Weighted cluster bounds for the t–J model on the two-leg ladder at n = 5/6

Spin-½ electrons move on an infinite one-dimensional lattice with sites A and B in each cell, and the operators c are projected so that no site is doubly occupied. Each cell's bonds, with the far end's cell offset in brackets, are of two types:
  α (legs): A–A(1), B–B(1), with t = 1, J = 2
  β (rungs): A–B, with t = 0.7, J = 0.98
Each site has three bonds.

  H = Σ_bonds [−t T_ij + J(S_i·S_j − (1/4) n_i n_j)],

with T_ij = Σ_σ (c†_iσ c_jσ + h.c.), n_i = n_i↑ + n_i↓ and S_i the spin at i. There are n = 5/6 electrons per site, or 5/3 per cell, and e is the ground-state energy per site. How well do clusters of 2 to 10 sites bound e from below?

Bounds are rounded outwards (lower ones down, upper ones up), and levels are rounded down unless marked “about”. Unless stated otherwise, gaps and percentages come from the printed numbers.

Single bonds. Sharing each site's terms equally among its bonds writes H − μ Σ n_i, with μ = −1, as a sum of two-site operators h.
  α, 2 per cell: h = −T_12 + 2 S_1·S_2 − 0.5 n_1 n_2 + (1/3)(n_1 + n_2). With N = 0 to 2 electrons the lowest levels are 0, −2/3 and −4/3.
  β, 1 per cell: h = −0.7 T_12 + 0.98 S_1·S_2 − 0.245 n_1 n_2 + (1/3)(n_1 + n_2). The levels are 0, −11/30 and −47/150.
A cell has ⟨Σ n_i⟩ = 5/3, so e ≥ [2 × (−1.3334) − 0.3667 − 1 × 5/3]/2 ≥ −2.3501.

Upper bounds come from trial states. Uncorrelated sites, filled at random, have energy −83/192. A Fermi sea with one fixed spin direction on each site in a quadrupled cell (a net spin of 0.04 per site, densities that differ by up to 0.72 on equivalent sites) gives e ≤ −0.9936. Matrix-product states of bond dimension 16, 40 and 100 give e ≤ −1.3968, −1.4140 and −1.4190. A gap is the distance from a lower bound to −1.4190, relative to the energy −83/192 + 1.4190 ≈ 0.9867 gained over the uncorrelated sites.

Anderson's clusters. Averaging a ground state over the lattice's symmetries keeps its energy and gives equivalent terms equal means. All sites are equivalent. So if a cluster operator h has the same total coefficient, for each type of term, as one cell of H − μ Σ n_i, then 2e − (5/3)μ = ⟨h⟩, which is at least the lowest level λ of h over all sectors of particle number and Sᶻ. Each bound has its own best μ, and a cluster's means refer to a mixture of the lowest states of h with the right density. The table gives the lower bound on e when each total is shared equally, and when the shares are optimized. Sites are named by position, so B1 is site B of cell 1.
row | sites | shape | bonds | largest sector | equal weights | optimized | gap | seconds
(a) | A0 B0 A1 | path | 1α 1β | 6 | −2.1160 | −1.9389 | 53% | <0.1
(b) | A0 B0 A1 B1 | 4-ring | 2α 2β | 12 | −1.8712 | −1.8712 | 46% | <0.1
(c) | A0 A1 B1 A2 | star | 2α 1β | 12 | −1.6374 | −1.5867 | 17% | <0.1
(d) | A0 B0 A1 B1 A2 | 4-ring, one dangling site | 3α 2β | 30 | −1.7259 | −1.5742 | 16% | 0.2
(e) | A0 B0 A1 B1 A2 B2 | two 4-rings | 4α 3β | 90 | −1.6057 | −1.5652 | 15% | 0.1
(f) | A0 B0 A1 B1 A2 B2 A3 | two 4-rings, one dangling site | 5α 3β | 210 | −1.6002 | −1.5139 | 9.6% | 0.5
(g) | A0 B0 A1 B1 A2 B2 A3 B3 | three 4-rings | 6α 4β | 560 | −1.5769 | −1.5070 | 8.9% | 0.3
(h) | A0 B0 A1 B1 A2 B2 A3 B3 A4 | three 4-rings, one dangling site | 7α 4β | 1680 | −1.5522 | −1.4831 | 6.5% | 4
(i) | A0 B0 A1 B1 A2 B2 A3 B3 A4 B4 | four 4-rings | 8α 5β | 4200 | −1.5261 | −1.4737 | 5.5% | 4
With equal weights (d) loses to some smaller cluster. Optimized, (f) with 7 sites beats every equal-weight row. At equal size, optimized (c) beats (b) despite having fewer bonds.

Number the sites as listed, from 1. Row (a) has bonds α 13, β 12. Its optimized weights, at μ = −1.25, round to
  h = −2 T_13 − 0.7 T_12 + 4 S_1·S_3 + 0.98 S_1·S_2 − n_1 n_3 − 0.245 n_1 n_2 + 1.59 n_1 − 0.41 n_2 + 1.32 n_3.
With 0, 1, 2, … electrons the lowest levels are about 0.00, −0.99, −1.793, −1.796. The proved minimum gives e ≥ [−1.7956 − 1.25 × 5/3]/2 ≥ −1.9395. A separate certificate, not shown, has less rounded coefficients, and its own minimum over all particle numbers gives −1.9389.

Row (d) has bonds α 13 24 35, β 12 34. Its optimized weights, at μ = −0.81, round to
  h = −0.81 T_13 − 0.38 T_24 − 0.81 T_35 − 0.24 T_12 − 0.46 T_34 + 1.97 S_1·S_3 + 0.11 S_2·S_4 + 1.92 S_3·S_5 + 0.09 S_1·S_2 + 0.89 S_3·S_4 − 0.41 n_1 n_3 − 0.15 n_2 n_4 − 0.44 n_3 n_5 − 0.155 n_1 n_2 − 0.09 n_3 n_4 + 0.24 n_1 − 0.04 n_2 + 1.32 n_3 − 0.1 n_4 + 0.2 n_5.
The levels are about 0.00, −0.77, −1.52, −1.800, −1.801, −1.798. The proved minimum gives e ≥ [−1.8012 − 0.81 × 5/3]/2 = −1.5756. A separate certificate with less rounded coefficients gives −1.5742.

Row (e) has bonds α 13 24 35 46, β 12 34 56. Its optimized weights, at μ = −0.86, round to
  h = −2(T_13 + T_24 + T_35 + T_46)/4 − 0.25(T_12 + T_56)/2 − 0.45 T_34 + 4(S_1·S_3 + S_2·S_4 + S_3·S_5 + S_4·S_6)/4 + 0.09(S_1·S_2 + S_5·S_6)/2 + 0.89 S_3·S_4 − (n_1 n_3 + n_2 n_4 + n_3 n_5 + n_4 n_6)/4 − 0.085(n_1 n_2 + n_5 n_6)/2 − 0.16 n_3 n_4 + 0.32(n_1 + n_2 + n_5 + n_6)/4 + 1.4(n_3 + n_4)/2.
The levels are about 0.00, −0.62, −1.21, −1.40, −1.698, −1.697, −1.697. The proved minimum gives e ≥ [−1.6976 − 0.86 × 5/3]/2 ≥ −1.5655. A separate certificate with less rounded coefficients gives −1.5652.

Row (g) has bonds α 13 24 35 46 57 68, β 12 34 56 78. In its certificate, at μ = −0.99, h is the sum over rows of the coefficient times the average of the operators.
operators | equal share | mean at equal shares (uncertified) | optimized coefficient, rounded
T_ij on α bonds, total −2:
  T_13, T_24, T_57, T_68 | 2/3 | 0.26 | −0.89
  T_35, T_46 | 1/3 | 0.22 | −1.11
T_ij on β bonds, total −0.7:
  T_12, T_78 | 1/2 | 0.30 | 0.01
  T_34, T_56 | 1/2 | 0.10 | −0.71
S_i·S_j on α bonds, total 4:
  S_1·S_3, S_2·S_4, S_5·S_7, S_6·S_8 | 2/3 | −0.44 | 2.02
  S_3·S_5, S_4·S_6 | 1/3 | −0.26 | 1.98
n_i n_j on α bonds, total −1:
  n_1 n_3, n_2 n_4, n_5 n_7, n_6 n_8 | 2/3 | 0.70 | −0.34
  n_3 n_5, n_4 n_6 | 1/3 | 0.75 | −0.66
S_i·S_j on β bonds, total 0.98:
  S_1·S_2, S_7·S_8 | 1/2 | −0.14 | 0.03
  S_3·S_4, S_5·S_6 | 1/2 | −0.09 | 0.95
n_i n_j on β bonds, total −0.245:
  n_1 n_2, n_7 n_8 | 1/2 | 0.62 | 0.115
  n_3 n_4, n_5 n_6 | 1/2 | 0.76 | −0.36
n_i, total 1.98:
  n_1, n_2, n_7, n_8 | 1/2 | 0.79 | 0.08
  n_3, n_4, n_5, n_6 | 1/2 | 0.87 | 1.9
The levels are about 0.00, −0.53, −0.99, −1.12, −1.27, −1.31, −1.364, −1.364, −1.363. The proved minimum gives e ≥ [−1.3645 − 0.99 × 5/3]/2 ≥ −1.5073. A separate certificate with less rounded coefficients gives −1.5070. Equal weights let ⟨T_12⟩ exceed ⟨T_34⟩ by 0.20, and the optimum brings both to about 0.17.

Reweighting (g) gains 0.0699, or 44% of its gap at equal weights. By the unrounded bounds of separate runs, reweighting only S_i·S_j gives 24% of that gain, only T_ij gives 24%, only n_i n_j gives 15% and only n_i gives 9%. Reweighting all but S_i·S_j gives 36%, all but T_ij gives 82%, all but n_i n_j gives 98% and all but n_i gives 96%.

The gap 0.0880 of (g) splits among the terms of H by the difference of their uncertified means:
term | coefficient per site | mean in the bound | in the best trial state | part of the gap
T_ij on α bonds | −1 | 0.273 | 0.268 | 0.005
T_ij on β bonds | −0.35 | 0.173 | 0.123 | 0.018
S_i·S_j on α bonds | 2 | −0.341 | −0.298 | 0.086
n_i n_j on α bonds | −0.5 | 0.685 | 0.679 | 0.003
S_i·S_j on β bonds | 0.49 | −0.129 | −0.174 | −0.022
n_i n_j on β bonds | −0.1225 | 0.697 | 0.712 | −0.002

Result: −1.4737 ≤ e ≤ −1.4190, a gap of 5.5%. The lower bound comes from row (i), by a separate certificate that is not shown. The best mean-field energy found, −0.9936, is too high by 0.4254 to 0.4801.